²⁶Ne in the d5/2–s1/2–d3/2 shell model with pairing and quadrupole forces

²⁶Ne is modelled as two protons and eight neutrons outside an inert ¹⁶O core, in the finite basis of the orbits 0d5/2, 1s1/2 and 0d3/2 at ε = 0, 0.9 and 5.1 MeV. They interact only through isovector pairing of time-reversed states, with G = 0.5 MeV (so that a J = 0 pair in one orbit gains (j + ½)G), and the force −0.4 MeV·(r₁r₂/b²)² P₂(cos θ₁₂) between distinct nucleons, for oscillator orbitals of length b. Bound the ground-state energy E, the lowest of 4,206 levels.

Bounds are rounded outwards (lower ones down, upper ones up). Gaps come from the printed numbers, and each set of other percentages is rounded to sum to 100%, counting any unlisted rest.

Diagonal elements of the interaction V, in MeV:
d5/2–d5/2, J = 0…5: −2.62, −0.74, −0.11, 0.46, 0.56, −0.40
d5/2–s1/2, J = 2, 3: 0.16, −0.80 (T = 0) and −0.16, 0.80 (T = 1)
d5/2–d3/2, J = 1…4: −0.87, 0.30, 0.43, −0.40 (T = 0) and −0.70, −0.08, 0.80, −0.16 (T = 1)
s1/2–s1/2, J = 0, 1: −0.50, 0
s1/2–d3/2, J = 1, 2: −0.80, −0.16 (T = 0) and 0.80, 0.16 (T = 1)
d3/2–d3/2, J = 0…3: −1.98, −0.20, 0.59, −0.20
Between J = 0 pairs in d5/2, s1/2, d3/2, V ≈ [−2.62, −2.25, −1.57; −2.25, −0.50, −1.84; −1.57, −1.84, −1.98].

Average over all determinants of protons (d5/2)², neutrons (d5/2)⁶ (s1/2)². Pair counts times means of the unrounded V, isospin 0 then 1, are 7·(−0.160) + 21·0.124 for d5/2–d5/2, 2·(−0.400) + 14·0.400 for d5/2–s1/2 and 1·(−0.500) for s1/2–s1/2. With Σε = 1.8, this centroid gives E ≤ 7.59.

H is the sum over 45 pairs of V + (ε₁ + ε₂)/9, whose lowest eigenvalues, with their (J, T), are at least −5.223 (0, 1), −2.287 (1, 0), −1.714 (3, 0) and −1.538 (2, 1). So E ≥ 45·(−5.223) ≥ −235.04. By Yang's bound one pair state holds at most 10·16/(2·24) = 10/3 pairs, so filling the multiplets gives E ≥ 10·(−5.223) + 10·(−2.287) + (70/3)·(−1.714) + (5/3)·(−1.538) ≥ −117.66.

Minimizing ⟨H⟩ over two-body density matrices that obey necessary conditions gives a lower bound. Coupled to good angular momentum, the matrix has 63 entries, with ⟨T²⟩ ≥ 12. D, Q and G require ⟨O†O⟩ ≥ 0 for O = aa, a†a† and a†a, and T1 and T2 require ⟨O†O + OO†⟩ ≥ 0 for a†a†a† and a†a†a, in blocks labelled by the rank and isospin of O. Where a row's optimum clearly violates a block not yet imposed, one is named. The last row gives up isospin averaging, to fix exactly Z = 2 valence protons.
conditions | blocks, largest size | E ≥ | gap | violated eigenvalue | time
D | 10, 5 | −235.02 | 2651% | G(1, 0): −5.1 | 30 ms
DQ | 20, 5 | −233.68 | 2635% | G(1, 0): −4.0 | 50 ms
DG | 22, 8 | −15.11 | 157% | T2(1/2, 1/2): −0.22 | 70 ms
DQG | 32, 8 | −15.11 | 157% | T2(1/2, 1/2): −0.22 | 80 ms
+T1 | 45, 22 | −9.63 | 95% | T2(3/2, 1/2): −0.13 | 0.2 s
+T2 | 60, 66 | −4.92 | 42% | – | 0.8 s
+sharp Z | 64, 130 | −2.04 | 9.2% | – | 15 s
From above, Hartree–Fock (0.1 s) gives 3.73 and diagonalization (4,206 states, 0.2 s) gives −1.23. So −2.04 ≤ E ≤ −1.23 MeV, with the lower bound from the +sharp Z row, whose own certificate isn't printed. Gaps to that upper bound are shares of 8.82 MeV, the trial state's gain below the centroid.

In the trial state, the DQG certificate's squares make up its gap of 13.88 MeV (G 51%, D 49%). Of its 12 G blocks, these matter most. Listed, from unrounded values, are the lowest eigenvalue at the DQ optimum, the MeV lost if the block is dropped, its squares' value in the trial state, and the main transitions in its leading square (where that is well determined).
block | eigenvalue | loss | value | transitions
(1, 0) | −4.00 | 18 | 0.69 | 44% d5/2→d5/2, 30% d3/2→d3/2, 26% d3/2→d5/2
(3, 0) | −3.88 | 8.5 | 1.11 | 28% d5/2→d5/2, 27% d5/2→s1/2, 27% s1/2→d5/2
(2, 0) | −3.88 | 5.9 | 1.80 | 67% d3/2→d5/2, 18% d5/2→d5/2, 4% d3/2→s1/2
(1, 1) | −1.00 | 1.4 | 2.66 | 47% d3/2→d5/2, 27% s1/2→s1/2, 14% d5/2→d5/2
(5, 0) | −3.77 | 0.90 | 0.21 | 100% d5/2→d5/2
(0, 0) | 2.94 | 0.37 | 0.40 | –
(4, 0) | −2.97 | 0.23 | 0.19 | 80% d3/2→d5/2, 19% d5/2→d3/2
(2, 1) | −0.97 | 0.0077 | 0.08 | 49% d3/2→s1/2, 24% d3/2→d5/2, 18% s1/2→d5/2

The orbits' occupations (uncertified), and the number of pairs in the fullest J = 0 isotriplet, with I the total spin:
optimum | d5/2 | s1/2 | d3/2 | pairs | ⟨I²⟩
DQ | 5.65 | 2.00 | 2.35 | 45.00 | −477.9
DQG | 5.78 | 1.99 | 2.23 | 3.02 | 0.0
+T1 | 6.31 | 1.48 | 2.22 | 2.93 | 0.0
+T2 | 6.69 | 1.65 | 1.66 | 2.32 | 1.3
Hartree–Fock | 7.23 | 1.62 | 1.16 | 1.36 | 12.3
diagonalization | 6.83 | 1.72 | 1.45 | 2.30 | 0.0

With ⟨H⟩ ≤ −1.23 added, the last rung proves that the lowest state has, on average, 5.70 to 7.44 nucleons in d5/2, 1.01 to 2.53 in s1/2 and 0.79 to 2.36 in d3/2. So d5/2 holds at least 0.56 fewer than the 8 of simple filling.